One electron in H₈⁷⁺, with neighbouring nuclei 0.5 bohr apart

Nuclei of charges 1, 1, 1, 1, 1, 1, 1 and 1 are fixed on one and then the other inscribed tetrahedron of a cube of edge 0.5 bohr. In atomic units and in the continuum, an electron has h = −∇²/2 − Σ Zₖ/rₖ. Bound its lowest level E.

Final and intermediate bounds are rounded outwards (lower ones down, upper ones up), with their coefficients and those of P rounded in the safe direction and distances between nuclei down. Gaps come from the printed bounds.

1. The united atom. With kinetic shares 1/8, 1/8, 1/8, 1/8, 1/8, 1/8, 1/8, 1/8, h is an average of atoms of charge 8, so E ≥ −8²/2 = −32.

2. One function on each nucleus. With K = (κ² − ∇²)/2, each 1/rₖ is K/κ on e^(−κrₖ) and at most K/(2κ) on its K-orthogonal complement (Coulomb Sturmians). In K's inner product their normalized overlap is S = (1 + κd)e^(−κd) at distance d. So h's nth level is at least −κ²/2 if Σ Zₖ + λₙ ≤ 2κ, where λₙ is the nth largest eigenvalue of SₖₗZₗ.
At κ = 5.13, S is at most 0.2743 (d = 0.5), 0.1231 (d = 0.5√2) and 0.0641 (d = 0.5√3), and λ₁ is at most the largest row sum:
nuclei 1, 2, 3, 4, 5, 6, 7 and 8: 1 + 3·0.2743 + 3·0.1231 + 0.0641 ≤ 2.257
As 8 + 2.257 ≤ 2·5.13, E ≥ −5.13²/2 ≥ −13.16.

3. Sharing between pairs of nuclei. Take a charge 1 from each end of 1–5, 2–6, 3–7, 4–8, and share the kinetic energy in proportion to charge. That makes h an average of diatomics h′ with charges 4 and 4. Rounding a length down only lowers the lowest level of h′ (Lieb and Simon). Let R be a diatomic's length, and r₁ and r₂ the distances to its ends. Put ξ = (r₁ + r₂)/R, η = (r₂ − r₁)/R, x = η² and ψ = (ξ + c)^σ·e^(−pξ)P(x), with σ = 8R/(2p) − 1. Then h′ψ/ψ + 2p²/R² = (GP/P − f)/(2r₁r₂), where y = 1/(ξ + c),
f = σ[2pc + σ + 1 − 2(p(c² − 1) + cσ)y + (σ − 1)(c² − 1)y²] and GP = (1 − x)(p²P − 2P′ − 4xP″) + 4xP′.
By Barta's inequality, P > 0 and GP ≥ P·max f prove that h′ is at least −2p²/R². P comes from the power series, and a polynomial is nonnegative on [0, 1] if its coefficients' running sums are.
R = 0.866, p = 2.27: σ = 6.928/4.54 − 1 ≈ 0.52599, and c = 0.9 gives f ≤ 2.952 − 0.044y + 0.048y² ≤ 2.952 for 0 < y ≤ 1/1.9. P = 1 + 1.1x + 0.32x² + 0.04x³ has GP − 2.952P = 0.0009 + 0.02809x + 0.236098x² + 0.119108x³ − 0.206116x⁴, with running sums 0.0009, 0.02899, 0.265088, 0.384196, 0.17808. So h′ ≥ −2·2.27²/0.866² ≥ −13.75.
Hence E ≥ −13.75.

4. A trial state. Put (3 + 3s + s²)e^(−s) at the centre of charge, with s = 5.2r. Its kinetic energy is (3/22)·5.2², and its potential is 5.2·v(s), with v = 1/s − (1/s + 148/99 + 98s/99 + 4s²/11 + 2s³/27 + 2s⁴/297)e^(−2s).
Charge 8 at distance 0.5√(3/4): s ≤ 2.2517 and v ≥ 0.36627.
So E ≤ (3/22)·5.2² − 5.2·(8·0.36627) ≤ −11.54.

Result: −13.16 ≤ E ≤ −11.54. Relative to the trial state's total binding, 11.54, the gaps are 177% (united atom), 14.0% (Sturmians) and 19.2% (pairs of nuclei). A Gaussian basis gives −11.66 (uncertified), 1.5 above the lower bound and 0.12 below the upper. The nuclei repel by 12/0.5 + 12/(0.5√2) + 4/(0.5√3) ≥ 45.58, so the total is at least 32.42, above the −1/2 of separated nuclei.

Second case. Nuclei of charges 1, 1, 1, 1, 1, 1, 1 and 1 are fixed on one and then the other inscribed tetrahedron of a cube of edge 0.8 bohr.

1. The united atom. As in the last case.

2. One function on each nucleus.
At κ = 4.72, S is at most 0.1095 (d = 0.8), 0.0305 (d = 0.8√2) and 0.0109 (d = 0.8√3), and λ₁ is at most the largest row sum:
nuclei 1, 2, 3, 4, 5, 6, 7 and 8: 1 + 3·0.1095 + 3·0.0305 + 0.0109 ≤ 1.431
As 8 + 1.431 ≤ 2·4.72, E ≥ −4.72²/2 ≥ −11.140.

3. Sharing between pairs of nuclei. Take a charge 1 from each end of 1–5, 2–6, 3–7, 4–8, and share the kinetic energy in proportion to charge. That makes h an average of diatomics h′ with charges 4 and 4. Rounding a length down only lowers the lowest level of h′ (Lieb and Simon).
R = 1.38, p = 3.29: σ = 11.04/6.58 − 1 ≈ 0.67781, and c = 0.9 gives f ≤ 5.152 + 0.021y + 0.042y² ≤ 5.175 for 0 < y ≤ 1/1.9. P = 1 + 2.8x + 1.8x² + 0.5x³ has GP − 5.175P = 0.0491 + 0.19338x + 0.8609x² + 4.34117x³ − 5.41205x⁴, with running sums 0.0491, 0.24248, 1.10338, 5.44455, 0.0325. So h′ ≥ −2·3.29²/1.38² ≥ −11.368.
Hence E ≥ −11.368.

4. A trial state. Put (3 + 3s + s²)e^(−s) at the centre of charge, with s = 3.8r. Its kinetic energy is (3/22)·3.8², and its potential is 3.8·v(s), with v = 1/s − (1/s + 148/99 + 98s/99 + 4s²/11 + 2s³/27 + 2s⁴/297)e^(−2s).
Charge 8 at distance 0.8√(3/4): s ≤ 2.6328 and v ≥ 0.33499.
So E ≤ (3/22)·3.8² − 3.8·(8·0.33499) ≤ −8.214.

Result: −11.140 ≤ E ≤ −8.214. Relative to the trial state's total binding, 8.214, the gaps are 290% (united atom), 35.6% (Sturmians) and 38.4% (pairs of nuclei). A Gaussian basis gives −8.341 (uncertified). The nuclei repel by 12/0.8 + 12/(0.8√2) + 4/(0.8√3) ≥ 28.493, so the total is at least 17.353, above the −1/2 of separated nuclei.

Third case. Nuclei of charges 1, 1, 1, 1, 1, 1, 1 and 1 are fixed on one and then the other inscribed tetrahedron of a cube of edge 1.2 bohr.

1. The united atom. As in the last case.

2. One function on each nucleus.
At κ = 4.55, S is at most 0.0275 (d = 1.2), 0.0039 (d = 1.2√2) and 0.0009 (d = 1.2√3), and λ₁ is at most the largest row sum:
nuclei 1, 2, 3, 4, 5, 6, 7 and 8: 1 + 3·0.0275 + 3·0.0039 + 0.0009 ≤ 1.096
As 8 + 1.096 ≤ 2·4.55, E ≥ −4.55²/2 ≥ −10.352.

3. Sharing between pairs of nuclei. Take a charge 1 from each end of 1–5, 2–6, 3–7, 4–8, and share the kinetic energy in proportion to charge. That makes h an average of diatomics h′ with charges 4 and 4. Rounding a length down only lowers the lowest level of h′ (Lieb and Simon).
R = 2.07, p = 4.63: σ = 16.56/9.26 − 1 ≈ 0.78834, and c = 0.9 gives f ≤ 7.980 + 0.269y + 0.032y² ≤ 8.131 for 0 < y ≤ 1/1.9. P = 1 + 6.65x + 8.91x² + 5.14x³ + 1.66x⁴ + 0.35x⁵ has GP − 8.131P = 0.0059 + 0.027335x + 0.000184x² + 0.309547x³ − 0.077872x⁴ + 7.571811x⁵ − 7.502915x⁶, with running sums 0.0059, 0.033235, 0.033419, 0.342966, 0.265094, 7.836905, 0.33399. So h′ ≥ −2·4.63²/2.07² ≥ −10.006.
Hence E ≥ −10.006.

4. A trial state. Put (3 + 3s + s²)e^(−s) at the centre of charge, with s = 2.8r. Its kinetic energy is (3/22)·2.8², and its potential is 2.8·v(s), with v = 1/s − (1/s + 148/99 + 98s/99 + 4s²/11 + 2s³/27 + 2s⁴/297)e^(−2s).
Charge 8 at distance 1.2√(3/4): s ≤ 2.9099 and v ≥ 0.31365.
So E ≤ (3/22)·2.8² − 2.8·(8·0.31365) ≤ −5.956.

Result: −10.006 ≤ E ≤ −5.956. Relative to the trial state's total binding, 5.956, the gaps are 437% (united atom), 73.8% (Sturmians) and 68.0% (pairs of nuclei). The nuclei repel by 12/1.2 + 12/(1.2√2) + 4/(1.2√3) ≥ 18.995, so the total is at least 8.989, above the −1/2 of separated nuclei.